Bounds on ground-state correlations in the ionic t–V model on the tetragonal lattice at n = 1/2

Spinless fermions move on an infinite three-dimensional lattice with sites A and B in each cell. Each cell's bonds, with the far end's cell offset in brackets, are of two types:
  α (in the layers): A–B, B–A(1,0,0), B–A(0,1,1), A–B(1,−1,−1), with t = 1, V = 6
  β (between layers): B–A(0,1,0), B–A(0,0,1), with t = 0.7, V = 4.2
Each site has six bonds.

  H = Σ_bonds [−t T_ij + V q_i q_j] + Σ_sites ε q_i,

with T_ij = c†_i c_j + h.c. and q_i = n_i − ½. Here ε = −0.5 on A; ε = 0.5 on B. There are n = 1/2 fermions per site, or 1 per cell, and e is the ground-state energy per site. What can be proved about ⟨q(A000)⟩ and ⟨q(A000) q(B000)⟩ and about other local means, in any ground state averaged over the translations and point symmetries of H? Sites are named by position, so B100 is site B of cell (1,0,0).

Bounds and proved ranges are rounded outwards (lower ends down, upper ends up). Percentages and ratios come from the printed numbers.

Averaging also over the particle–hole symmetry changes none of the means bounded here. The state's expectation values (moments) have the given density, and obey four more kinds of constraint. Minimizing and maximizing a mean over all symmetric moments that do so is a semidefinite program, whose dual certifies the range.

Positivity: ⟨O†O⟩ ≥ 0 for every O on one bond, and for all linear combinations of the following. Operators are taken from windows: those of radius 0 to 3, counted in bonds, around the site B000 hold 1, 7, 25 and 63 sites. The largest supplies c_i. That of radius 2 supplies n_i; c†_i c_j; c_i c_j; q_i c_j. Here a pair i, j is a bond. Adjoints are included. Positivity is also imposed for all O on the sites A011 B011 A012 B100 A101 B101 A111. These involve 845 moments and give e ≥ −4.38926.

Energy: a ground state lies below every trial state. Uncorrelated sites, filled at random so as to minimize just the on-site terms, have energy −4.3. A Hartree–Fock state with about equal densities on equivalent sites gives e ≤ −4.38825. Separate rods holding 13/18 of the bonds, in matrix-product states of bond dimension 20, give e ≤ −4.35615. So the moments' energy is held below −4.38825.

Stationarity: ⟨[H, O]⟩ = 0 for every number-conserving O. A search among O of low degree gave eight independent equations with no new moments. Examples follow.
O = c†_i c_j − h.c., with i = B111, j = A111, gives after merging equivalent terms
  −2⟨q(A111)⟩ + 2⟨q(B111)⟩ + ⟨T(A111,B111)⟩ − 1.4⟨T(A111,A112)⟩ − 2⟨T(A111,A211)⟩ − ⟨T(A111,A122)⟩ + 2⟨T(B011,B111)⟩ + 1.4⟨T(B101,B111)⟩ + ⟨T(B100,B111)⟩ + 8.4⟨q(A112) T(A111,B111)⟩ + 12⟨q(A111) T(B111,A211)⟩ + 6⟨q(A111) T(B111,A122)⟩ − 12⟨q(B011) T(A111,B111)⟩ − 8.4⟨q(B101) T(A111,B111)⟩ − 6⟨q(B100) T(A111,B111)⟩ = 0.
Without stationarity, the moments found at the lowest and highest ⟨q(A000)⟩ make it 0.02 and −0.20.
O = c†_i c_j − h.c., with i = A011, j = B001, gives after merging equivalent terms
  1.4⟨q(A001)⟩ − 1.4⟨q(B001)⟩ + 4⟨T(A001,A011)⟩ − ⟨T(B001,A002)⟩ − 4⟨T(B001,B011)⟩ + 0.7⟨T(A002,A011)⟩ − 0.7⟨T(B001,B010)⟩ − 24⟨q(A001) T(B001,A011)⟩ − 4.2⟨q(A002) T(B001,A011)⟩ + 24⟨q(B011) T(B001,A011)⟩ + 4.2⟨q(B001) T(B010,A011)⟩ = 0.
Without stationarity, the moments found at the lowest and highest ⟨q(A000)⟩ make it −0.02 and 0.13.

Stability: the state is a ground state of H − μN for some chemical potential μ, so ⟨O†[H − μN, O]⟩ ≥ 0. This is imposed for linear combinations of one-site operators from the window of radius 2. Particle–hole symmetry allows μ = 0, so they may add or remove particles. For Hermitian O it is the sum rule ⟨[O, [H, O]]⟩ ≥ 0:
  O = q(A010) gives 4⟨T(A010,B010)⟩ + 1.4⟨T(B000,A010)⟩ ≥ 0.

The table has the proved ranges as constraints are added, and then as some are weakened again.
constraints | ⟨q(A000)⟩ | ⟨q(A000) q(B000)⟩ | seconds
single bonds and energy | −0.4883 to 0.4998 | −0.2500 to −0.1018 | <0.1
positivity and energy | 0.4884 to 0.4948 | −0.2460 to −0.2438 | 12
+ stationarity | 0.4885 to 0.4938 | −0.2451 to −0.2446 | 10
+ stability | 0.4885 to 0.4938 | −0.2451 to −0.2446 | 11
no energy ceiling | −0.4928 to 0.4938 | −0.2500 to 0.0566 | 8
no energy ceiling and no stability | −0.4928 to 0.4938 | −0.2500 to 0.2500 | 8
For ⟨q(A000)⟩, stationarity narrows the range by 17%. With no ceiling it is 186 times as wide.

With all constraints, the proved ranges are these, beside uncertified values.
mean | bonds apart | proved range | best trial state
⟨q(A000)⟩ | 0 | 0.4885 to 0.4938 | 0.4937
⟨T(A000,B000)⟩ | 1 | 0.0708 to 0.0746 | 0.0713
⟨T(B000,A001)⟩ | 1 | 0.0452 to 0.0498 | 0.0467
⟨q(A000) q(B000)⟩ | 1 | −0.2451 to −0.2446 | −0.2450
⟨q(B000) q(A001)⟩ | 1 | −0.2444 to −0.2438 | −0.2443

The ranges prove, for instance, ⟨T(A000,B000)⟩ > ⟨T(B000,A001)⟩ and ⟨q(B000) q(A001)⟩ > ⟨q(A000) q(B000)⟩. The energy itself is known to 1.1% of the 0.08825 gained over the uncorrelated sites: −4.38926 ≤ e ≤ −4.38825.